Building the Kantorovich potential of four electrons on 9 sites of a square lattice

A finite lattice model has four electrons, at most one per site. The sites are A (2,0), B (2,1), C (3,1), D (2,2), E (3,2), F (2,3), G (0,4), H (1,4), J (2,4):

      A
      B C
      D E
      F
  G H J

The softened Coulomb pair energy 180/(r + 2) is rounded to w = 60, 53, 45, 42, 37, 36, 35, 32, 30, 29, 29, 28 at squared distances r² = 1, 2, 4, 5, 8, 9, 10, 13, 16, 17, 18, 20. The mean occupations are ρ = A 0.3, B 0.5, C 0.4, D 0.7, E 0.5, F 0.6, G 0.2, H 0.4, J 0.4. A plan is a mixture of configurations (lists of occupied sites) with these means, and V is the least mean repulsion of any plan. No quantum state with these occupations has less.

The pair energies are
   B  C  D  E  F  G  H  J
A 60 53 45 42 36 28 29 30
B    60 60 53 45 32 35 36
C       53 60 42 29 32 35
D          60 60 37 42 45
E             53 32 37 42
F                42 53 60
G                   60 45
H                      60

Given any potential u on the sites, call a configuration's repulsion minus its sum of u its net energy. If c is the lowest of the 126 net energies, averaging gives V ≥ c + Σ u_i ρ_i. Start from the Hartree potential Σ_{j≠i} w_ij ρ_j, rounded: u = A 155, B 172, C 171, D 173, E 175, F 172, G 145, H 155, J 163. The lowest is AEGJ, with c = 219 − 155 − 175 − 145 − 163 = −419, so V ≥ −419 + 668.9 = 249.9.

If every lowest configuration has at most k electrons in a set S, but ρ(S) > k, raising u on S by δ gains δ(ρ(S) − k), until a fuller configuration ties. Each step scans many sets for an S with a large gain. It lists the configurations that are lowest, then one that ties with them soonest and its present net energy.
1. S = DFHJ has ρ = 2.1 but gets 1 from AEGJ. ACFH has 2 there, at 245 − 155 − 171 − 172 − 155 = −408, so δ = 11. Now u = (155, 172, 171, 184, 175, 183, 145, 166, 174), c = −430, V ≥ 262.
2. S = BDF has ρ = 1.8 but gets at most 1 from ACFH, AEGJ, AEHJ, CDGJ. BCFH has 2 there, at 267 − 172 − 171 − 183 − 166 = −425, so δ = 5. Now u = (155, 177, 171, 189, 175, 188, 145, 166, 174), c = −435, V ≥ 266.
3. S = BDE has ρ = 1.7 but gets at most 1 from ACFH, BCFH, CDGJ. BEGJ has 2 there, at 240 − 177 − 175 − 145 − 174 = −431, so δ = 4. Now u = (155, 181, 171, 193, 179, 188, 145, 166, 174), c = −439, V ≥ 268.8.
4. S = DEF has ρ = 1.8 but gets 1 from BCFH, BEGJ, CDGJ. ADEH has 2 there, at 255 − 155 − 193 − 179 − 166 = −438, so δ = 1. Now u = (155, 181, 171, 194, 180, 189, 145, 166, 174), c = −440, V ≥ 269.6.
5. S = BCDE has ρ = 2.1 but gets at most 2 from ADEH, AEFH, BCFH, BEFH, BEGJ, CDGJ. BDEH has 3 there, at 287 − 181 − 194 − 180 − 166 = −434, so δ = 6. Now u = (155, 187, 177, 200, 186, 189, 145, 166, 174), c = −452, V ≥ 270.2.
6. S = DF has ρ = 1.3 but gets at most 1 from ADEH, BCFH, BDEH, BEFH, BEGJ, CDGJ. CDFH has 2 there, at 282 − 177 − 200 − 189 − 166 = −450, so δ = 2. Now u = (155, 187, 177, 202, 186, 191, 145, 166, 174), c = −454, V ≥ 270.8.
7. S = ABDFJ has ρ = 2.5 but gets 2 from ADEH, BCFH, BDEH, BEFH, CDFH, CDGJ. ADEJ has 3 there, at 264 − 155 − 202 − 186 − 174 = −453, so δ = 1. Now u = (156, 188, 177, 203, 186, 192, 145, 166, 175), c = −456, V ≥ 271.3.
8. S = ABCDEFG has ρ = 3.2 but gets 3 from ADEH, ADEJ, BCFH, BDEH, BDEJ, BDGJ, BEFH, CDFH, CDGJ. BEFG has 4 there, at 257 − 188 − 186 − 192 − 145 = −454, so δ = 2. Now u = (158, 190, 179, 205, 188, 194, 147, 166, 175), c = −462, V ≥ 271.7.
9. S = ABDF has ρ = 2.1 but gets at most 2 from ADEH, ADEJ, BCFH, BDEH, BDEJ, BDGJ, BEFG, BEFH, CDFG, CDFH, CDGJ. BDFG has 3 there, at 276 − 190 − 205 − 194 − 147 = −460, so δ = 2. Now u = (160, 192, 179, 207, 188, 196, 147, 166, 175), c = −466, V ≥ 271.9.

The lowest configurations can now be mixed into ρ, and such a plan attains the bound:
probability | configuration | repulsion | sum of u
0.3 | ADEJ | 45 + 42 + 30 + 60 + 45 + 42 = 264 | 730
0.2 | BCFH | 60 + 45 + 35 + 42 + 32 + 53 = 267 | 733
0.2 | CDFH | 53 + 42 + 32 + 60 + 42 + 53 = 282 | 748
0.1 | BDEJ | 60 + 53 + 36 + 60 + 45 + 42 = 296 | 762
0.1 | BDFG | 60 + 45 + 32 + 60 + 37 + 42 = 276 | 742
0.1 | BEFG | 53 + 45 + 32 + 53 + 32 + 42 = 257 | 723
Hence V = 0.3·264 + 0.2·267 + 0.2·282 + 0.1·296 + 0.1·276 + 0.1·257 = 271.9, which is 62.36 below the mean field, Σ_{i<j} w_ij ρ_i ρ_j = 334.26. Relative to that 62.36, the gap was 35% initially, 9.5% after step 2, 2.7% after step 5, 0.96% after step 7 and 0.32% after step 8.

An error in the potential leaves the bound valid, at this price:
change | a lowest configuration | change in c | change in Σ u_i ρ_i | loss
u_D + 5 | ADEH | −5 | 3.5 | 1.5
u_D − 5 | BCFH | 0 | −3.5 | 3.5
u_B + 5 | BCFH | −5 | 2.5 | 2.5
u_B − 5 | ADEH | 0 | −2.5 | 2.5
u_C + 5 | BCFH | −5 | 2 | 3
u_C − 5 | ADEH | 0 | −2 | 2
u_J + 5 | ADEJ | −5 | 2 | 3
u_J − 5 | ADEH | 0 | −2 | 2